A lower bound worked in full for cyclic Ge₃, (4e, 4o)

The model geometry is C2v, with these bond lengths in Å: Ge1–Ge2, Ge2–Ge3 2.30; Ge1–Ge3 2.98. H is the Coulomb Hamiltonian of 4 electrons in the 4 natural orbitals of a ¹A₁ CASSCF/cc-pVDZ solution, with 46 inner orbitals (20 a₁, 5 a₂, 7 b₁, 14 b₂) kept full.

Orbitals (C2v labels; main atomic weights):
1 (b₂): mixed; Ge1/Ge3 4s 83%, Ge2 4p 12%
2 (b₁): π(Ge–Ge); Ge1/Ge3 4p 61%, Ge2 4p 38%
3 (a₂): π*(Ge1–Ge3); Ge1/Ge3 4p 95%
4 (b₁): π*(Ge1–Ge2, Ge2–Ge3); Ge2 4p 59%, Ge1/Ge3 4p 37%

With E_pq = Σ_σ a†_pσ a_qσ, and leaving out the constant energy of the nuclei and inner orbitals, H = Σ h_pq E_pq + ½ Σ (pq|rs)(E_pq E_rs − δ_qr E_ps). The integrals below, rounded to whole millihartrees (mEh), define this finite model, whose lower bounds say nothing about the continuum. Those not related to them by permutation symmetry are zero.
h₁₁ = −1323, h₂₂ = −1006, h₃₃ = −894, h₄₄ = −798, h₂₄ = 3
(11|11) = 284, (22|22) = 261, (33|33) = 267, (44|44) = 271, (11|22) = 243, (11|33) = 264, (11|44) = 228, (22|33) = 249, (22|44) = 254, (33|44) = 229
(12|12) = 21, (13|13) = 44, (14|14) = 12, (23|23) = 65, (24|24) = 54, (34|34) = 29
(11|24) = −18, (12|14) = −12, (22|24) = 16, (23|34) = −36, (24|33) = −17, (24|44) = 38

Enclose its lowest singlet energy E by a trial state and a certificate short enough to check.

Energy bounds are rounded outwards (lower ones down, upper ones up), and floors on eigenvalues and the certificate's constant are rounded down. Gaps come from the printed energies.

The determinant Φ with occupations |2200⟩ has E₀ = 2h₁₁ + 2h₂₂ + (11|11) + (22|22) + 4(11|22) − 2(12|12) = −3183. These orthogonal functions have its spin:
E₃₂²Φ/2, with coupling to Φ (23|23) = 65, lies −2h₂₂ + 2h₃₃ − (22|22) + (33|33) − 4(11|22) + 4(11|33) + 2(12|12) − 2(13|13) = 268 above it
E₄₂²Φ/2, with coupling to Φ (24|24) = 54, lies −2h₂₂ + 2h₄₄ − (22|22) + (44|44) − 4(11|22) + 4(11|44) + 2(12|12) − 2(14|14) = 384 above it
E₃₁²Φ/2, with coupling to Φ (13|13) = 44
On Φ and these, H − E₀ has the lower triangle [0; 65, 268; 54, 29, 384; 44, 21, 0, 777]. The coefficients 1, −0.21, −0.12, −0.05 give E ≤ −3183 − 23.4665/1.061 ≤ −3205.11. Full CI, which is numerically exact, gives E ≤ −3205.276, so the correlation energy E₀ − E is 22.276 mEh.

On 4 electrons, H is a sum over pairs of K = (h + h′)/3 + v, where h and h′ act on the pair's two electrons and v is their repulsion. A singlet has on average 3 singlet and 3 triplet pairs. Each costs at least K's lowest eigenvalue for its spin (the D condition). The normalized pair 11 has 2×(−1323)/3 + 284 = −598.0, and 12 has (−1323 − 1006)/3 + 243 ± 21. Here are K's blocks, as rounded lower triangles, each with a floor on its eigenvalues that was proved by exact elimination.
Singlet 11, 22, 24, 33, 44: [−598.0; 21.0, −409.7; −17.0, 24.0, −293.3; 44.0, 65.0, −50.9, −329.0; 12.0, 54.0, 55.2, 29.0, −261.0] ≥ −606.2
Singlet 12, 14: [−512.3; −29.0, −467.0] ≥ −526.5
Singlet 13: −431.0
Singlet 23, 34: [−319.3; −52.0, −306.0] ≥ −365.1
Triplet 12, 14: [−554.3; −5.0, −491.0] ≥ −554.8
Triplet 13: −519.0
Triplet 23, 34: [−449.3; −20.0, −364.0] ≥ −453.8
Triplet 24: at least −401.4
So E ≥ −3×606.2 − 3×554.8 = −3483.0, a gap of 1247% of the correlation energy.

Holes give the Q condition. The full shell has the Fock elements F₁₁ = −1323 + 284 + 2×243 − 21 + 2×264 − 44 + 2×228 − 12 = 354, F₂₂ = −1006 + 261 + 2×243 − 21 + 2×249 − 65 + 2×254 − 54 = 607, F₃₃ = −894 + 267 + 2×264 − 44 + 2×249 − 65 + 2×229 − 29 = 719, F₄₄ = −798 + 271 + 2×228 − 12 + 2×254 − 54 + 2×229 − 29 = 800 and F₂₄ = 35, and the energy tr(h + F) = −1541. Its 4 holes have −F for h and the same repulsion, and form 3 singlet and 3 triplet pairs.
Singlet 11, 22, 24, 33, 44: [48.0; 21.0, −143.7; −17.0, 6.1, −161.0; 44.0, 65.0, −50.9, −212.3; 12.0, 54.0, 37.2, 29.0, −262.3] ≥ −300.1
Singlet 12, 14: [−56.3; −41.7, −144.7] ≥ −161.3
Singlet 13: at least −49.7
Singlet 23, 34: [−128.0; −64.7, −248.3] ≥ −276.5
Triplet 12, 14: [−98.3; −17.7, −168.7] ≥ −172.9
Triplet 13: at least −137.7
Triplet 23, 34: [−258.0; −7.3, −306.3] ≥ −307.5
Triplet 24: −269.0
So E ≥ −1541 − 3×300.1 − 3×307.5 = −3363.8, a gap of 712%.

Subtracting squares first does better. Let γ_pq = ⟨E_pq⟩ and Γ_pq,rs = Σ_στ ⟨a†_pσ a†_qτ a_sτ a_rσ⟩ = Γ_qp,sr = Γ_rs,pq in a real state, so that ⟨H⟩ = Σ h_pq γ_pq + ½ Σ (pr|qs) Γ_pq,rs. ‖B‖² is ⟨B†B⟩ summed over any spin components, P†_pq = a†_p↑a†_q↓ + a†_q↑a†_p↓ (one term if p = q), and σ_pq = a†_p σ a_q with Pauli's matrices.
s₁ = ‖σ₁₁ + 0.22σ₄₄‖² = 3γ₁₁ + 0.1452γ₄₄ − 3Γ₁₁,₁₁ − 0.44Γ₁₄,₁₄ − 0.88Γ₁₄,₄₁ − 0.1452Γ₄₄,₄₄
s₂ = ‖σ₁₂ + 0.8σ₁₄ + 0.26σ₂₁‖² = 0.2028γ₁₁ + 3γ₂₂ + 1.92γ₄₄ + 4.8γ₂₄ − 2.1352Γ₁₂,₁₂ − 1.0676Γ₁₂,₂₁ − 1.28Γ₁₄,₁₄ − 0.64Γ₁₄,₄₁ − 1.56Γ₁₁,₂₂ − 1.248Γ₁₁,₂₄ − 3.2Γ₁₂,₁₄ − 1.6Γ₁₂,₄₁
s₃ = ‖P†₁₁ + 0.15P†₂₂ + 0.09P†₃₃ + 0.02P†₄₄‖² = 1.031 − γ₁₁ − 0.0225γ₂₂ − 0.0081γ₃₃ − 0.0004γ₄₄ + 0.5Γ₁₁,₁₁ + 0.01125Γ₂₂,₂₂ + 0.00405Γ₃₃,₃₃ + 0.0002Γ₄₄,₄₄ + 0.15Γ₁₁,₂₂ + 0.09Γ₁₁,₃₃ + 0.02Γ₁₁,₄₄ + 0.0135Γ₂₂,₃₃ + 0.003Γ₂₂,₄₄ + 0.0018Γ₃₃,₄₄
s₄ = ‖σ₃₃ + 0.38σ₂₄ − 0.05σ₄₂‖² = 0.0075γ₂₂ + 3γ₃₃ + 0.4332γ₄₄ − 0.2938Γ₂₄,₂₄ − 0.1469Γ₂₄,₄₂ − 3Γ₃₃,₃₃ + 0.114Γ₂₂,₄₄ − 1.32Γ₂₃,₃₄ − 0.66Γ₂₃,₄₃
s₅ = ‖σ₂₂ − 0.49σ₂₄ + 0.05σ₄₂‖² = 3.0075γ₂₂ + 0.7203γ₄₄ − 2.94γ₂₄ − 3Γ₂₂,₂₂ − 0.4852Γ₂₄,₂₄ − 0.2426Γ₂₄,₄₂ + 2.64Γ₂₂,₂₄ + 0.147Γ₂₂,₄₄
s₆ = ‖σ₄₄ − 0.22σ₁₁‖² = 0.1452γ₁₁ + 3γ₄₄ − 0.1452Γ₁₁,₁₁ + 0.44Γ₁₄,₁₄ + 0.88Γ₁₄,₄₁ − 3Γ₄₄,₄₄
s₇ = ‖σ₁₄ − 0.76σ₁₂ − 0.12σ₂₁‖² = 0.0432γ₁₁ + 1.7328γ₂₂ + 3γ₄₄ − 4.56γ₂₄ − 1.184Γ₁₂,₁₂ − 0.592Γ₁₂,₂₁ − 2Γ₁₄,₁₄ − Γ₁₄,₄₁ − 0.5472Γ₁₁,₂₂ + 0.72Γ₁₁,₂₄ + 3.04Γ₁₂,₁₄ + 1.52Γ₁₂,₄₁

In ⟨H⟩ − 67.2s₁ − 19.2s₂ − 331s₃ − 42.5s₄ − 10s₅ − 49.5s₆ − 4s₇, these coefficients change:
constant: −1.031×331 ≥ −341.27
γ₁₁: −1323 − 3×67.2 − 0.2028×19.2 + 331 − 0.1452×49.5 − 0.0432×4 ≈ −1204.85
γ₂₂: −1006 − 3×19.2 + 0.0225×331 − 0.0075×42.5 − 3.0075×10 − 1.7328×4 ≈ −1093.48
γ₃₃: −894 + 0.0081×331 − 3×42.5 ≈ −1018.82
γ₄₄: −798 − 0.1452×67.2 − 1.92×19.2 + 0.0004×331 − 0.4332×42.5 − 0.7203×10 − 3×49.5 − 3×4 ≈ −1030.6
γ₂₄: 6 − 4.8×19.2 + 2.94×10 + 4.56×4 = −38.52
Γ₁₁,₁₁: 142 + 3×67.2 − 0.5×331 + 0.1452×49.5 ≈ 185.29
Γ₁₂,₁₂: 243 + 2.1352×19.2 + 1.184×4 ≈ 288.73
Γ₁₂,₂₁: 21 + 1.0676×19.2 + 0.592×4 ≈ 43.87
Γ₁₄,₁₄: 228 + 0.44×67.2 + 1.28×19.2 − 0.44×49.5 + 2×4 ≈ 268.36
Γ₁₄,₄₁: 12 + 0.88×67.2 + 0.64×19.2 − 0.88×49.5 + 4 ≈ 43.86
Γ₂₂,₂₂: 130.5 − 0.01125×331 + 3×10 ≈ 156.78
Γ₂₄,₂₄: 254 + 0.2938×42.5 + 0.4852×10 ≈ 271.34
Γ₂₄,₄₂: 54 + 0.1469×42.5 + 0.2426×10 ≈ 62.67
Γ₃₃,₃₃: 133.5 − 0.00405×331 + 3×42.5 ≈ 259.66
Γ₄₄,₄₄: 135.5 + 0.1452×67.2 − 0.0002×331 + 3×49.5 ≈ 293.69
Γ₁₁,₂₂: 21 + 1.56×19.2 − 0.15×331 + 0.5472×4 ≈ 3.49
Γ₁₁,₂₄: −24 + 1.248×19.2 − 0.72×4 ≈ −2.92
Γ₁₁,₃₃: 44 − 0.09×331 = 14.21
Γ₁₁,₄₄: 12 − 0.02×331 = 5.38
Γ₁₂,₁₄: −36 + 3.2×19.2 − 3.04×4 = 13.28
Γ₁₂,₄₁: −24 + 1.6×19.2 − 1.52×4 = 0.64
Γ₂₂,₂₄: 32 − 2.64×10 = 5.6
Γ₂₂,₃₃: 65 − 0.0135×331 ≈ 60.53
Γ₂₂,₄₄: 54 − 0.003×331 − 0.114×42.5 − 0.147×10 ≈ 46.69
Γ₂₃,₃₄: −72 + 1.32×42.5 = −15.9
Γ₂₃,₄₃: −34 + 0.66×42.5 = −5.95
Γ₃₃,₄₄: 29 − 0.0018×331 ≈ 28.4
Sharing each, unrounded, among its equal moments gives new integrals, and a new K.
Singlet 11, 22, 24, 33, 44: [−432.66; 3.49, −415.43; −2.06, −5.12, −374.02; 14.21, 60.53, −50.91, −159.89; 5.38, 46.69, 44.66, 28.40, −99.69] ≥ −433.79
Singlet 12, 14: [−433.51; 0.54, −432.92] ≥ −433.84
Singlet 13: at least −433.23
Singlet 23, 34: [−390.10; −17.35, −425.14] ≥ −432.28
Triplet 12, 14: [−521.24; −0.10, −520.65] ≥ −521.27
Triplet 13: at least −521.23
Triplet 23, 34: [−520.10; 1.45, −483.14] ≥ −520.16
Triplet 24: at least −499.36
So E ≥ −341.27 − 3×433.84 − 3×521.27 = −3206.60, a gap of 5.9%, and with the short trial state −3206.60 ≤ E ≤ −3205.11.

What each square buys, with the weights optimized afresh each time:
square | E ≥ with those up to it | E ≥ with all but it
s₁ | −3335.8 | −3460
s₂ | −3286.1 | −3263.6
s₃ | −3232.1 | −3286.1
s₄ | −3216.1 | −3228.0
s₅ | −3212.5 | −3215.3
s₆ | −3208.5 | −3212.5
s₇ | −3205.7 | −3208.5

A semidefinite program over all squares of aa, a†a† and a†a (DQG) certifies −3205.383 (a gap of 0.48%, in 0.04 s). Adding T1 and T2′, the sums of two squares of cubic operators whose three-electron terms cancel, gives −3205.277 (exact but for rounding).